A donor in a parabolic dot

The confinement has ω_x = 0.1, ω_y = 0.5 and ω_z = 2. In effective atomic units and without spin, H = ½p² + 0.005x² + 0.125y² + 2z² − 1/r. Enclose E, the lowest level with odd parity under x → −x, odd parity under y → −y and even parity under z → −z, in the 3D continuum.

Bounds, including intermediate ones, are rounded outwards (lower ones down, upper ones up). Gaps and percentages come from the printed numbers.

Expanded, H = H₀ − 1/r with H₀ = ½p² + 0.005x² + 0.125y² + 2z². Its normal modes have Ω = 0.1 along x, with one quantum of 0.1 for the odd parity; Ω = 0.5 along y, with one quantum of 0.5 for the odd parity; Ω = 2 along z. So its spectrum in the sector starts at E₀ = 1.9.

Dropping the harmonic terms leaves the Coulomb level n = 3, so E ≥ −1/18. Giving 0.11p² to the attraction puts its level n = 3 at −(1/18)/0.22. Then H₀ − 0.11p² starts at 1.9·√0.78 ≥ 1.6780. Together, E ≥ 1.4254. From above, the trial function r² e^(−λr) with nℓ, abs(m) = 3d, 2 has ⟨H⟩ = 0.5λ² − (1/3)λ + 4.78/λ², and λ = 1.8 gives E ≤ 2.4954.

To prove E ≥ ε, show that H − ε has no negative eigenvalue. For a share t of the kinetic energy, write H − ε = [t(p² + λ²)/2 − 1/r] + W. The bracket is diagonal in the Sturmians, which are Coulomb functions with the common exponent λ and ⟨1/r⟩ = 1. Its entries are tλn − 1, with n = radial nodes + ℓ + 1, so only the first few are negative. If W ≥ 0, then W ≥ WP(PWP)⁻¹PW for any projector P (Aronszajn), and with P on a few Sturmians that leaves a finite matrix. For one function φ, with w = ⟨s, Wφ⟩ on each Sturmian s, the determinant changes sign, so that one negative eigenvalue is lifted, if ⟨φ, Wφ⟩ + Σw²/(tλn − 1) < 0. Sturmians left out of a table have w = 0.

Take t = 0.125, λ = 2.2 and ε = 1.47. Then H₀ − 0.0625p² starts at 1.9·√0.875 ≥ 1.7772. That is at least ε + tλ²/2 = 1.7725, so W ≥ 0. For the single Sturmian φ with nℓ, abs(m) = 3d, 2,
  Wφ = [5.775/r − 3.89 + 0.005x² + 0.125y² + 2z²]φ.
The table has each operator's element between s and φ at λ = 1. By scaling, w is their sum with the weights −3.89/2.2 ≈ −1.7682, 0.005/2.2³ ≈ 4.6957e-4, 0.125/2.2³ ≈ 0.011739 and 2/2.2³ ≈ 0.18783, plus 5.775 for s = φ.
s (nℓ, abs(m)) | overlap | x² | y² | z² | w | tλn − 1 | w²/(tλn − 1)
3d, 2 | 3 | 18 | 18 | 6 | 1.817 | −0.175 | −18.87
4d, 2 | −√6/2 | −9√6 | −9√6 | −3√6 | 0.5162 | 0.1 | 2.665
5d, 2 | 0 | 18√21/7 | 18√21/7 | 6√21/7 | 0.8816 | 0.375 | 2.073
5g, 4 | 0 | 15 | −15 | 0 | −0.1690 | 0.375 | 0.07616
5g, 2 | 0 | −15√7/7 | −15√7/7 | 30√7/7 | 2.061 | 0.375 | 11.33
6d, 2 | 0 | −9√14/14 | −9√14/14 | −3√14/14 | −0.1800 | 0.65 | 0.04985
6g, 4 | 0 | −3√10/2 | 3√10/2 | 0 | 0.05346 | 0.65 | 0.0044
6g, 2 | 0 | 3√70/14 | 3√70/14 | −3√70/7 | −0.6516 | 0.65 | 0.6532
The last column and ⟨φ, Wφ⟩ = 1.817 add up to −0.20 < 0. That lifts the bracket's only negative entry, so E ≥ 1.47.

Now P takes all Sturmians with n ≤ N. The upper bound is Rayleigh–Ritz's in the same shells, with its own λ, and both are checked in interval arithmetic.
N | functions | λ | t | lower | upper | gap/binding | seconds, given λ
3 | 1 | 2.2 | 0.125 | 1.47 | 2.50 | 3.2 | 0.01
4 | 2 | 1.7 | 0.17 | 1.485 | 2.37 | 2.7 | 0.01
5 | 5 | 2.4 | 0.1 | 1.506 | 1.88 | 1.2 | 0.01
7 | 14 | 3 | 0.067 | 1.533 | 1.70 | 0.52 | 0.01
9 | 30 | 3 | 0.064 | 1.550 | 1.628 | 0.24 | 0.02
12 | 70 | 3 | 0.061 | 1.564 | 1.598 | 0.10 | 0.02
16 | 168 | 3 | 0.06 | 1.5721 | 1.5797 | 0.023 | 0.07
22 | 440 | 4 | 0.03625 | 1.57515 | 1.57580 | 0.0020 | 1
The binding energy obeys 0.32420 ≤ E₀ − E ≤ 0.32485, and relative gaps use its lower end. The earlier lower bounds fall short of the best upper one by 503% (free atom), 46% (shared kinetic energy) and 33% (one-function projection). For a host like ZnSe (mass 0.16, permittivity 9) the energy unit is 53.8 meV, so this level lies about 17.4 meV below E₀.

Keeping only the lowest angular momenta, at N = 16 and the same λ, with t searched afresh:
max ℓ | its weight in ψ at N = 22 (uncertified) | lower | upper
2 | 0.6211 | 1.46 | 2.33
4 | 0.2531 | 1.517 | 1.85
6 | 0.0848 | 1.539 | 1.69
8 | 0.0276 | 1.555 | 1.624
10 | 0.0090 | 1.565 | 1.597

The best Ritz function's moments (uncertified), with the first trial's in brackets, are ⟨1/r⟩ ≈ 0.369 (0.600), ⟨x²⟩ ≈ 7.62 (1.85), ⟨y²⟩ ≈ 2.76 (1.85) and ⟨z²⟩ ≈ 0.248 (0.617).

Other levels, bounded the same way:
sector | level | lower | upper | level − E ≥ | ≤
even in x, even in y, even in z | 1 | 0.21989 | 0.21990 | −1.35591 | −1.35525
even in x, even in y, odd in z | 1 | 2.58237 | 2.58242 | 1.00657 | 1.00727
odd in x, even in y, even in z | 1 | 0.98945 | 0.99008 | −0.58635 | −0.58507

Varying a factor on the confining frequencies:
factor | E₀ | binding at least | at most
0.3 | 0.57 | 0.19721 | 0.19731
0.7 | 1.33 | 0.27831 | 0.27899
1 | 1.9 | 0.32420 | 0.32485
1.4 | 2.66 | 0.3744 | 0.3770